Ising model on the centred rectangular lattice, with J₁, J₂, J₃, J₅, J₆ and J₇

The infinite centred rectangular lattice consists of the integer points (x, y) with x + y even, with metric R² = x² + 2y². Each site has a spin σ = ±1, and H = Σ J σᵢσⱼ, counting each pair once, with couplings labelled by symmetry class.

class | R² | example | pairs per site
1 | 3 | (0,0) to (1,1) | 2
2 | 4 | (0,0) to (2,0) | 1
3 | 8 | (0,0) to (0,2) | 1
5 | 12 | (0,0) to (2,2) | 2
6 | 16 | (0,0) to (4,0) | 1
7 | 19 | (0,0) to (1,3) | 2

Bound the ground-state energy per site, E₀, for (J₁, J₂, J₃, J₅, J₆, J₇) = (−12, −2, 4, 2, −7, 6), (4, 1, 1, 1, 1, 1), (3, 1, 1, 3, 1, 2) and (4, 3, 1, 1, −1, −1).

With spatial averages C = ⟨σᵢσⱼ⟩, the energy per site is E = 2J₁C₁ + J₂C₂ + J₃C₃ + 2J₅C₅ + J₆C₆ + 2J₇C₇. An inequality that holds in every state of a small cluster can be averaged over all the cluster's symmetry images. That makes it a linear constraint on these moments in any configuration, periodic or not. Below, a, b, c, … are the values on a cluster's sites, in order, and brackets give the classes of their pairs. Each step adds a constraint that the last optimum violates, and minimizes E again. The steps were picked from a wider search, with the final certificate known.

For (−12, −2, 4, 2, −7, 6), E = −24C₁ − 2C₂ + 4C₃ + 4C₅ − 7C₆ + 12C₇. Term by term, E ≥ −53 at the moments (C₁, C₂, C₃, C₅, C₆, C₇) = (1, 1, −1, −1, 1, −1).
On the triangle a (0,0), b (1,1), c (0,2) [ab, bc in class 1; ac in 3], ⟨(a−b+c)²⟩ = 3 − 4C₁ + 2C₃ ≥ 1, as the sum is odd, so L₁ = 1 − 2C₁ + C₃ ≥ 0. It was −2 at the last optimum; now linear programming gives E ≥ −45 at (1, 1, 1, −1, 1, −1).
On the triangle a (0,−2), b (0,0), c (1,1) [bc in 1; ab in 3; ac in 7], (a−b+c)² ≥ 1 gives L₂ = 1 − C₁ − C₃ + C₇ ≥ 0. It was −2; now E ≥ −103/3 at (1/3, 1, −1/3, −1, 1, −1).
On (0,0), (2,0), (0,2) [ab in 2; ac in 3; bc in 5], (b+c−a)² ≥ 1 gives L₃ = 1 − C₂ − C₃ + C₅ ≥ 0. It was −2/3; now E ≥ −33 at (1/3, 1/3, −1/3, −1, 1, −1).
On (0,0), (2,0), (1,3) [ab in 2; ac, bc in 7], (a+b+c)² ≥ 1 gives L₄ = 1 + C₂ + 2C₇ ≥ 0. It was −2/3; now E ≥ −95/3 at (1/3, 1, −1/3, −1/3, 1, −1).
The certificate is E + 95/3 = (32/3)L₁ + (8/3)L₂ + 4L₃ + 2L₄ + 7(1 − C₆) + (16/3)(1 + C₇), in which no term is negative. From above, a search of periodic cells suggests σ = −1 only where y ≡ 0, 1, 2 mod 6 (6-site cell). Per cell 4 of 12, 0 of 6, 4 of 6, 8 of 12, 0 of 6 and 12 of 12 pairs are antiparallel, which matches the optimum, so E₀ = −95/3.
Relative to the ordering energy (a uniformly random configuration’s energy minus this one’s), 95/3, the gap went 67%, 42%, 8.4%, 4.2%, 0, and dropping one constraint reopens it to 67% (L₁), 17% (L₂), 8.4% (L₃) or 4.2% (L₄). For general couplings the multipliers are (J₃ + 2J₅ − 2J₁)/3 on L₁, (−2J₁ − 2J₃ − 4J₅)/3 on L₂, 2J₅ on L₃, J₂ + 2J₅ on L₄, −J₆ on (1 − C₆) and (2J₁ − 6J₂ + 2J₃ − 8J₅ + 6J₇)/3 on (1 + C₇). Varying J₅ alone, the proof holds for 1 ≤ J₅ ≤ 4.

For (4, 1, 1, 1, 1, 1), E = 8C₁ + C₂ + C₃ + 2C₅ + C₆ + 2C₇. With L₁ to L₄, E ≥ −13 at (−1, −1, −1, −1, −1, 0).
On (0,0), (1,1), (2,2) [ab, bc in 1; ac in 5], (a+b+c)² ≥ 1 gives L₅ = 1 + 2C₁ + C₅ ≥ 0. It was −2; now E ≥ −9 at (−1, −1, −1, 1, −1, 0).
On the sites of L₂, (a+b+c)² ≥ 1 gives L₆ = 1 + C₁ + C₃ + C₇ ≥ 0. It was −1; now E ≥ −8 at (−1, −1, 0, 1, −1, 0).
On (0,0), (2,0), (1,1) [ac, bc in 1; ab in 2], (a+b+c)² ≥ 1 gives L₇ = 1 + 2C₁ + C₂ ≥ 0. It was −2; now E ≥ −7 at (−1, 1, 1, 1, −1, −1).
On (−2,0), (0,0), (2,0) [ab, bc in 2; ac in 6], (a−b+c)² ≥ 1 gives L₈ = 1 − 2C₂ + C₆ ≥ 0. It was −2; now E ≥ −6 at (−1/2, 0, 0, 0, −1, −1/2).
On a (1,−1), b (0,0), c (2,0), d (1,1), e (0,2) [ab, ac, bd, cd, de in 1; bc in 2; ad, be in 3; ce in 5; ae in 7], ⟨(a+b+c+d+e)²⟩ = 5 + 10C₁ + 2C₂ + 4C₃ + 2C₅ + 2C₇ ≥ 1, so L₉ = 2 + 5C₁ + C₂ + 2C₃ + C₅ + C₇ ≥ 0. It was −1; now E ≥ −11/2 at (−1/2, 0, 1/2, 0, −1, −1/2).
The certificate is E + 11/2 = (3/4)L₄ + (3/2)L₅ + (5/4)L₇ + (3/4)L₈ + (1/2)L₉ + (1/4)(1 + C₆). Take σ = −1 only at (0,0), (2,0), (−1,1), (5,1), (2,2), (4,2), (−1,3), (5,3), with periods (0,4), (8,0) (16-site cell). Per cell 24 of 32, 8 of 16, 4 of 16, 16 of 32, 16 of 16 and 24 of 32 pairs are antiparallel, which matches the optimum, so E₀ = −11/2.
Relative to the ordering energy, 11/2, the gap went 136%, 64%, 45%, 27%, 9.1%, 0, and dropping one constraint reopens it to 9.1% (L₄), 9.1% (L₅), 15% (L₇), 27% (L₈) or 9.1% (L₉). As C₅ = L₅ − L₇ − (1/2)L₈ + (1/2)(1 + C₆), any configuration within ε of E₀ has −(4/5)ε ≤ C₅ ≤ 2ε.

For (3, 1, 1, 3, 1, 2), E = 6C₁ + C₂ + C₃ + 6C₅ + C₆ + 4C₇. With L₁ to L₉, E ≥ −37/4 at (0, 0, −1/4, −1, −1, −1/2).
On (0,−2), (2,0), (1,1) [bc in 1; ab in 5; ac in 7], (a+b+c)² ≥ 1 gives L₁₀ = 1 + C₁ + C₅ + C₇ ≥ 0. It was −1/2; now E ≥ −8 at (0, −1, 0, −1, −1, 0).
On (−2,0), (2,0), (0,2) [ac, bc in 5; ab in 6], (a+b+c)² ≥ 1 gives L₁₁ = 1 + 2C₅ + C₆ ≥ 0. It was −2; now E ≥ −6 at (0, −1, 0, −1, 1, 0).
On the sites of L₃, (a+b+c)² ≥ 1 gives L₁₂ = 1 + C₂ + C₃ + C₅ ≥ 0. It was −1; now E ≥ −29/5 at (−1/5, −3/5, 1/5, −3/5, 1/5, −1/5).
On a (0,0), b (2,0), c (1,1), d (0,2), e (2,2) [ac, bc, cd, ce in 1; ab, de in 2; ad, be in 3; ae, bd in 5], ⟨(a+b+c+d+e)²⟩ = 5 + 8C₁ + 4C₂ + 4C₃ + 4C₅ ≥ 1, so L₁₃ = 1 + 2C₁ + C₂ + C₃ + C₅ ≥ 0. It was −2/5; now E ≥ −17/3 at (−1/3, −1/3, 1/3, −1/3, −1/3, −1/3).
The certificate is E + 17/3 = (1/3)L₄ + (1/3)L₅ + (1/3)L₉ + 3L₁₀ + L₁₁ + (1/3)L₁₃. Take σ = −1 only where x + 3y ≡ 0, 2, 8 mod 12 (6-site cell). Per cell 8 of 12, 4 of 6, 2 of 6, 8 of 12, 4 of 6 and 8 of 12 pairs are antiparallel, which matches the optimum, so E₀ = −17/3.
Relative to the ordering energy, 17/3, the gap went 63%, 41%, 5.9%, 2.4%, 0, and dropping one constraint reopens it to 5.9% (L₄), 5.9% (L₉), 35% (L₁₀), 24% (L₁₁) or 2.4% (L₁₃). Dropping just L₅ costs nothing. The simpler choice of σ = −1 only where x ≡ 0, 1 mod 4 (4-site cell) has moments (0, −1, 1, −1, 1, 0), so the certificate's nonzero term is L₉ = 2, and it lies (1/3)·2 = 2/3 above the lower bound.

For (4, 3, 1, 1, −1, −1), E = 8C₁ + 3C₂ + C₃ + 2C₅ − C₆ − 2C₇. With L₁ to L₁₃, E ≥ −7 at (−3/5, 1/5, −1/5, 1/5, 1, 1).
On the sites of L₄, (a+b−c)² ≥ 1 gives L₁₄ = 1 + C₂ − 2C₇ ≥ 0. It was −4/5; now E ≥ −6 at (−1, 1, 0, 1, 1, 1).
On the sites of L₁₀, (b+c−a)² ≥ 1 gives L₁₅ = 1 + C₁ − C₅ − C₇ ≥ 0. It was −2, but (−1/2, 0, 0, 0, 1, 1/2) still reaches −6.
On a (0,0), b (2,0), c (−1,1), d (1,1), e (3,1), f (0,2) [ac, ad, bd, be, cf, df in 1; ab, cd, de in 2; af in 3; ae, bc, ef in a further class 4, with R² = 11; bf in 5; ce in 6], ⟨(a+b+2c+d−e+f)²⟩ = 9 + 12C₁ + 4C₂ + 2C₃ + 2C₅ − 4C₆ ≥ 1, so L₁₆ = 4 + 6C₁ + 2C₂ + C₃ + C₅ − 2C₆ ≥ 0. It was −1; now E ≥ −11/2 at (−1/2, 0, 0, 0, 1/2, 1/2).
On a (−2,0), b (0,0), c (2,0), d (−1,1), e (1,1), f (0,2), add these lines, whose means follow the arrows:
  ad + bd + be + ce + df + ef → 6C₁
  bc + de → 2C₂
  bf → C₃
  cf → C₅
  −ac → −C₆
Over 2⁶ states the least sum is −3, so L₁₇ = 3 + 6C₁ + 2C₂ + C₃ + C₅ − C₆ ≥ 0. It was −1/2; now E ≥ −5 at (−1/2, 0, 0, 0, 0, 1/2).
The certificate is E + 5 = L₅ + L₁₄ + L₁₇. Take σ = −1 only where x ≡ 0, 1 mod 4 (4-site cell). Per cell 4 of 8, 4 of 4, 0 of 4, 8 of 8, 0 of 4 and 4 of 8 pairs are antiparallel, and the moments are (0, −1, 1, −1, 1, 0), so E₀ = −5.
Relative to the ordering energy, 5, the gap went 40%, 20%, 20%, 10%, 0, and dropping one constraint reopens it to 13% (L₅), 40% (L₁₄) or 10% (L₁₇). The simpler choice of σ = +1 only where y ≡ 0 mod 3 (3-site cell) has moments (−1/3, 1, −1/3, −1/3, 1, 1), so the certificate's nonzero term is L₁₇ = 4/3, and it lies 4/3 above the lower bound.

The searches whose results were kept took 0.09 s, with candidate clusters and inequalities already listed.